Quenched free energy of a disordered three-leg Ising ladder

Ising spins ± sit on an infinite three-leg ladder. A step adds a row of three, with weight x for each equal pair along a leg, u if its first two spins are equal and v if its last two are. Steps are independently of type A with (x, v) = (2, 4) or B with (x, v) = (1, 3), equally likely, and u = 1 throughout. Bound γ = lim ⟨ln Z⟩/N = −βf per step.

Bounds are rounded outwards (lower ones down, upper ones up), as are the least and greatest ratios below. Gaps come from the printed numbers.

The state is the last row up to reversal of all spins, +++, ++−, +−− or +−+. From the old state (row) to the new (column), the transfer matrices are A = [36 6 24 6; 24 9 24 6; 24 6 36 6; 24 6 24 9] and B = [6 2 6 2; 6 2 6 2; 6 2 6 2; 6 2 6 2].

By Jensen, averaging Z itself bounds γ from above: (1/2)A + (1/2)B = [42 8 30 8; 30 11 30 8; 30 8 42 8; 30 8 30 11]/2 has the characteristic polynomial 4λ⁴ − 212λ³ + 1809λ² − 4698λ + 3672 and top eigenvalue (91 + √6649)/4 ≈ 43.1354, so γ ≤ 3.7644. Multiplying each type's matrix by some c > 0 only adds ⟨ln c⟩ to γ, but can improve this annealed bound (Morita). Annealing shifts the types' frequencies to 0.816 and 0.184, and c = (1, 4) counters that. It gives [60 14 48 14; 48 17 48 14; 48 14 60 14; 48 14 48 17]/2, with eigenvalue (139 + √16681)/4 ≈ 67.0387, and subtracting (1/2) ln 4 leaves γ ≤ 3.5122. Such weights on runs of 2, 3 and 4 steps give 3.5109850, 3.5109850 and 3.5109850. From below, ln Z is convex in the entries' logarithms, so each entry may be replaced by its geometric mean: [14.697 3.4641 12 3.4641; 12 4.2426 12 3.4641; 12 3.4641 14.697 3.4641; 12 3.4641 12 4.2426] has eigenvalue 33.2154, and γ ≥ 3.5030.

End the product of matrices with the column e = (1, 1, 1, 1), which doesn't change γ. A step M after the k steps W multiplies Z by a weighted mean of the ratios of WMe's components to We's, whatever came earlier. So the mean logarithms of the least and greatest ratio bound γ.
k = 0: Ae = (72, 63, 72, 63): 63 to 72; Be = (16, 16, 16, 16): 16. So (1/2) ln 63 + (1/2) ln 16 ≤ γ ≤ (1/2) ln 72 + (1/2) ln 16, or 3.457 ≤ γ ≤ 3.525.
k = 1: AAe = (5076, 4401, 5076, 4401): 489/7 to 141/2; ABe = (1152, 1008, 1152, 1008): 16; BAe = (1116, 1116, 1116, 1116): 279/4; BBe = (256, 256, 256, 256): 16. So (1/4) ln(489/7) + (1/2) ln 16 + (1/4) ln(279/4) ≤ γ ≤ (1/4) ln(141/2) + (1/2) ln 16 + (1/4) ln(279/4), or 3.5091 ≤ γ ≤ 3.5115.
k = 2: AAAe = (357372, 309663, 357372, 309663): 70.361 to 3309/47; AABe = (81216, 70416, 81216, 70416): 16; ABAe = (80352, 70308, 80352, 70308): 279/4; ABBe = (18432, 16128, 18432, 16128): 16; BAAe = (78516, 78516, 78516, 78516): 2181/31; BABe = (17856, 17856, 17856, 17856): 16; BBAe = (17856, 17856, 17856, 17856): 279/4; BBBe = (4096, 4096, 4096, 4096): 16. The unrounded ratios give 3.510924 ≤ γ ≤ 3.511000.
k = 3: AAAAe = (25158276, 21798801, 25158276, 21798801): 70.395 to 70.399; AAABe = (5717952, 4954608, 5717952, 4954608): 16; AABAe = (5664816, 4911516, 5664816, 4911516): 279/4; AABBe = (1299456, 1126656, 1299456, 1126656): 16; ABAAe = (5653152, 4946508, 5653152, 4946508): 2181/31; ABABe = (1285632, 1124928, 1285632, 1124928): 16; ABBAe = (1285632, 1124928, 1285632, 1124928): 279/4; ABBBe = (294912, 258048, 294912, 258048): 16; BAAAe = (5527116, 5527116, 5527116, 5527116): 70.394 to 70.395; BAABe = (1256256, 1256256, 1256256, 1256256): 16; BABAe = (1245456, 1245456, 1245456, 1245456): 279/4; BABBe = (285696, 285696, 285696, 285696): 16; BBAAe = (1256256, 1256256, 1256256, 1256256): 2181/31; BBABe = (285696, 285696, 285696, 285696): 16; BBBAe = (285696, 285696, 285696, 285696): 279/4; BBBBe = (65536, 65536, 65536, 65536): 16. The unrounded ratios give 3.5109829 ≤ γ ≤ 3.5109855.

Gaps are relative to the plain annealed bound's excess over the last row's midpoint, 0.253.
k | sequences | γ ≥ | γ ≤ | gap | time
3 | 16 | 3.5109829 | 3.5109855 | 0.0010% | <0.01 s
4 | 32 | 3.510984871 | 3.510984952 | 3.2×10⁻⁵% | <0.01 s
5 | 64 | 3.510984933 | 3.510984937 | 1.6×10⁻⁶% | <0.01 s

The periodic chain AB = [432 144 432 144; 378 126 378 126; 432 144 432 144; 378 126 378 126] grows at 3.5088 per step, below γ. Long pure stretches, with eigenvalues (75 + 3√481)/2 and 16, give 3.5134, above γ.